Building Bazley's bound for ¹Σ⁺, ³Σ⁺ and ³Π in LiHe₂H⁶⁺ (line with spacings R, 2R and R, R = 1.25 bohr)

Two electrons move in the continuum around fixed nuclei: Li, He(1), He(2) and H lie on a line in that order, with spacings R, 2R and R, where R = 1.25. In atomic units Ĥ = h₁ + h₂ + 1/r₁₂, with h = −∇²/2 − 3/r_Li − 2/r_He(1) − 2/r_He(2) − 1/r_H. Energies omit the nuclear repulsion, 2/1.25 + 6/1.25 + 4/2.5 + 2/3.75 + 6/3.75 + 3/5 ≈ 10.733. The point group is C∞v, of whose rotations about the z axis only multiples of 45° are used to sort the states. In each of the sectors ¹Σ⁺ (totally symmetric), ³Σ⁺ and ³Π (transforming like x), the levels are E₀ ≤ E₁ ≤ …, with each multiplet counted once. Which configurations carry the lower bound on E₀?

Bounds are rounded outwards (lower ones down, upper ones up). Gaps and percentages come from the printed numbers.

The states of h below −1.78 are counted by the eigenvalues above 1 of its Birman–Schwinger kernel. Expanding that in 1540 Sturmians, with a bound on the rest, shows that eigenvalue number 19 is at most 0.982, so there are only 18: 8×σ + 4×π + δ. Gaussian orbitals |i⟩ approximate those, and 4×σ + 2×π more, marked °, allow for correlation. Bounds on their residuals prove h ≥ Σ eᵢ|i⟩⟨i| − 1.78(1 − P), where P projects on all 26. These are the main ones used below, with their radius about the centre of charge, their mean inverse distance from each kind of centre (which shows where they sit) and their e:

orbital | √⟨r²⟩ | ⟨1/r_Li⟩ | ⟨1/r_He(1)⟩ | ⟨1/r_He(2)⟩ | ⟨1/r_H⟩ | e
1σ | 1.84 | 2.82 | 0.96 | 0.28 | 0.21 | −6.943
2σ | 1.17 | 1.09 | 2.06 | 0.40 | 0.26 | −5.056
3σ | 2.06 | 0.28 | 0.42 | 2.01 | 0.82 | −4.396
1π | 1.89 | 0.82 | 0.80 | 0.32 | 0.23 | −3.244
4σ | 2.1 | 0.49 | 0.69 | 0.63 | 0.59 | −2.948
5σ | 2.6 | 0.74 | 0.54 | 0.36 | 0.36 | −2.691
2π | 2.2 | 0.44 | 0.49 | 0.57 | 0.40 | −2.533
6σ | 2.9 | 0.44 | 0.48 | 0.79 | 0.85 | −2.406
7σ | 2.7 | 0.64 | 0.65 | 0.35 | 0.25 | −2.347
4π | 3.2 | 0.43 | 0.45 | 0.29 | 0.23 | −1.837
10σ° | 2.7 | 1.89 | 0.61 | 0.29 | 0.24 | −1.181
5π° | 2.3 | 1.19 | 0.80 | 0.32 | 0.24 | −1.096
6π° | 2.4 | 0.81 | 0.98 | 0.30 | 0.22 | −0.828

Without repulsion a configuration has its bare energy, the sum of its e. A state with an electron outside P is only known to lie above −6.943 − 1.78 = −8.723, a ceiling on every bound from these orbitals. Bazley's projection restores part of the repulsion: by Cauchy–Schwarz, 1/r₁₂ is at least the operator that is (Q r₁₂ Q)⁻¹ on a set Q of configurations and 0 elsewhere, so that replacement lowers every level. A bound is set either by an eigenvalue of the matrix inside Q or by something left outside. Q starts from the lowest configuration. Each later step adds the lowest one outside if that holds the bound down, and otherwise the one that gains most at that step. The first few give a certificate: with their bare energies D on a diagonal and a rounded matrix M ≥ Q r₁₂ Q, completing squares in D + M⁻¹ − x leaves as many negative ones as there are eigenvalues below x. That is done with the exact M⁻¹ and shown rounded, without terms under 0.0005, and rounding M and x can leave it a little below the table's row for the same configurations. The conclusions use each table's last row, and not these short certificates.

¹Σ⁺ has 12·13/2 (σ⊗σ) + 6·7/2 (π⊗π) + 1·2/2 (δ⊗δ) = 100 configurations. From above, 256 correlated Gaussians give −12.3277, which leaves 1.5583 to recover from bare (1σ)².

added to Q | its bare energy | bound set by | E₀ ≥ | recovered
(1σ)² | −6.943 − 6.943 = −13.886 | Q's matrix | −12.620 | 81.2%
1σ 2σ | −6.943 − 5.056 = −11.999 | Q's matrix | −12.595 | 82.8%
1σ 5σ | −6.943 − 2.691 = −9.634 | Q's matrix | −12.577 | 84.0%
1σ 10σ° | −6.943 − 1.181 = −8.124 | Q's matrix | −12.551 | 85.7%
(2σ)² | −5.056 − 5.056 = −10.112 | Q's matrix | −12.538 | 86.5%
1σ 7σ | −6.943 − 2.347 = −9.290 | Q's matrix | −12.527 | 87.2%
1σ 4σ | −6.943 − 2.948 = −9.891 | Q's matrix | −12.518 | 87.8%
all 100 |  | Q's matrix | −12.444 | 92.5%

For the first three, with x = −12.578:

rows of M | rows of M⁻¹, to four decimals | diagonal of D + M⁻¹ − x
0.790  −0.212  −0.164 | 1.3510  0.2369  0.1042 | 0.0430
−0.212  1.226  −0.039 | 0.2369  0.8577  0.0326 | 1.4367
−0.164  −0.039  2.216 | 0.1042  0.0326  0.4595 | 3.4035

The quadratic form is about 3.404(v₃ + 0.031v₁ + 0.010v₂)² + 1.436(v₂ + 0.164v₁)² + 0.0011v₁². Outside Q nothing is below 1σ 3σ at −11.339, so E₀ ≥ −12.578, against the table's −12.577.

³Σ⁺ has 12·11/2 (σ⊗σ) + 6·5/2 (π⊗π) = 81 configurations. From above, 256 correlated Gaussians give −11.2497, which leaves 0.7493 to recover from bare 1σ 2σ.

added to Q | its bare energy | bound set by | E₀ ≥ | recovered
1σ 2σ | −6.943 − 5.056 = −11.999 | 1σ 3σ | −11.339 | 88.1%
1σ 3σ | −6.943 − 4.396 = −11.339 | Q's matrix | −11.318 | 90.9%
1σ 4σ | −6.943 − 2.948 = −9.891 | Q's matrix | −11.312 | 91.7%
2σ 4σ | −5.056 − 2.948 = −8.004 | Q's matrix | −11.308 | 92.2%
2σ 10σ° | −5.056 − 1.181 = −6.237 | Q's matrix | −11.304 | 92.8%
2σ 7σ | −5.056 − 2.347 = −7.403 | Q's matrix | −11.300 | 93.3%
2σ 6σ | −5.056 − 2.406 = −7.462 | Q's matrix | −11.296 | 93.8%
all 81 |  | Q's matrix | −11.269 | 97.4%

For the first three, with x = −11.313:

rows of M | rows of M⁻¹, to four decimals | diagonal of D + M⁻¹ − x
1.467  −0.213  −0.216 | 0.6976  0.0476  0.0611 | 0.0116
−0.213  3.683  −0.438 | 0.0476  0.2799  0.0474 | 0.2539
−0.216  −0.438  2.806 | 0.0611  0.0474  0.3685 | 1.7905

The quadratic form is about 1.790(v₃ + 0.034v₁ + 0.026v₂)² + 0.253(v₂ + 0.182v₁)² + 0.0011v₁². Outside Q nothing is below 1σ 5σ at −9.634, so E₀ ≥ −11.313, against the table's −11.312.

³Π has 12·6 (σ⊗π) + 6·1 (π⊗δ) = 78 configurations. From above, 256 correlated Gaussians give −9.4957, which leaves 0.6913 to recover from bare 1σ 1π.

added to Q | its bare energy | bound set by | E₀ ≥ | recovered
1σ 1π | −6.943 − 3.244 = −10.187 | Q's matrix | −9.560 | 90.7%
1σ 4π | −6.943 − 1.837 = −8.780 | Q's matrix | −9.551 | 92.0%
1σ 6π° | −6.943 − 0.828 = −7.771 | Q's matrix | −9.543 | 93.2%
1π 5σ | −3.244 − 2.691 = −5.935 | Q's matrix | −9.539 | 93.7%
1σ 5π° | −6.943 − 1.096 = −8.039 | Q's matrix | −9.536 | 94.2%
1σ 2π | −6.943 − 2.533 = −9.476 | Q's matrix | −9.533 | 94.6%
1π 10σ° | −3.244 − 1.181 = −4.425 | Q's matrix | −9.531 | 94.9%
all 78 |  | Q's matrix | −9.513 | 97.5%

For the first three, with x = −9.544:

rows of M | rows of M⁻¹, to four decimals | diagonal of D + M⁻¹ − x
1.595  −0.318  −0.160 | 0.6535  0.0903  0.0849 | 0.0105
−0.318  2.968  −0.709 | 0.0903  0.3808  0.1433 | 1.1448
−0.160  −0.709  1.985 | 0.0849  0.1433  0.5618 | 2.3348

The quadratic form is about 2.335(v₃ + 0.036v₁ + 0.061v₂)² + 1.136(v₂ + 0.075v₁)² + 0.0010v₁². Outside Q nothing is below 1σ 2π at −9.476, so E₀ ≥ −9.544, against the table's −9.543.

Taking out of the full Q every configuration with an orbital of one symmetry lowers the bounds by:

orbitals | ¹Σ⁺ | ³Σ⁺ | ³Π
σ | 1.442 (to bare (1σ)²) | 0.730 (to bare 1σ 2σ) | 0.674 (to bare 1σ 1π)
π | 0.029 | 0.004 | 0.674 (to bare 1σ 1π)
δ | under 0.001 | unused | 0.002

The full bounds took 17 s. In the vector that attains each (uncertified), the slack comes from the projected repulsion and from replacing h by e. Those two parts reach from the unrounded bound up to that vector's own true energy, and so need not add up to the gap to the Gaussians' upper bound. That gap is also given relative to the ionization energy (the ion's ground energy, from a separate trial function, less this level's upper bound: −6.939 + 12.327 = 5.388 for ¹Σ⁺, −6.939 + 11.249 = 4.310 for ³Σ⁺, −6.939 + 9.495 = 2.556 for ³Π).

sector | leading weights | true − projected repulsion | ⟨h₁ + h₂⟩ − bare | gap
¹Σ⁺ | (1σ)² 0.954, 1σ 2σ 0.036, 1σ 5σ 0.0029 | 1.4517 − 1.3283 = 0.1234 | 0.0119 | 0.1163 (2.2%)
³Σ⁺ | 1σ 2σ 0.941, 1σ 3σ 0.054, 1σ 4σ 0.0016 | 0.6957 − 0.6830 = 0.0127 | 0.0074 | 0.0193 (0.45%)
³Π | 1σ 1π 0.937, 1σ 2π 0.052, 1σ 4π 0.0069 | 0.6308 − 0.6184 = 0.0124 | 0.0076 | 0.0173 (0.68%)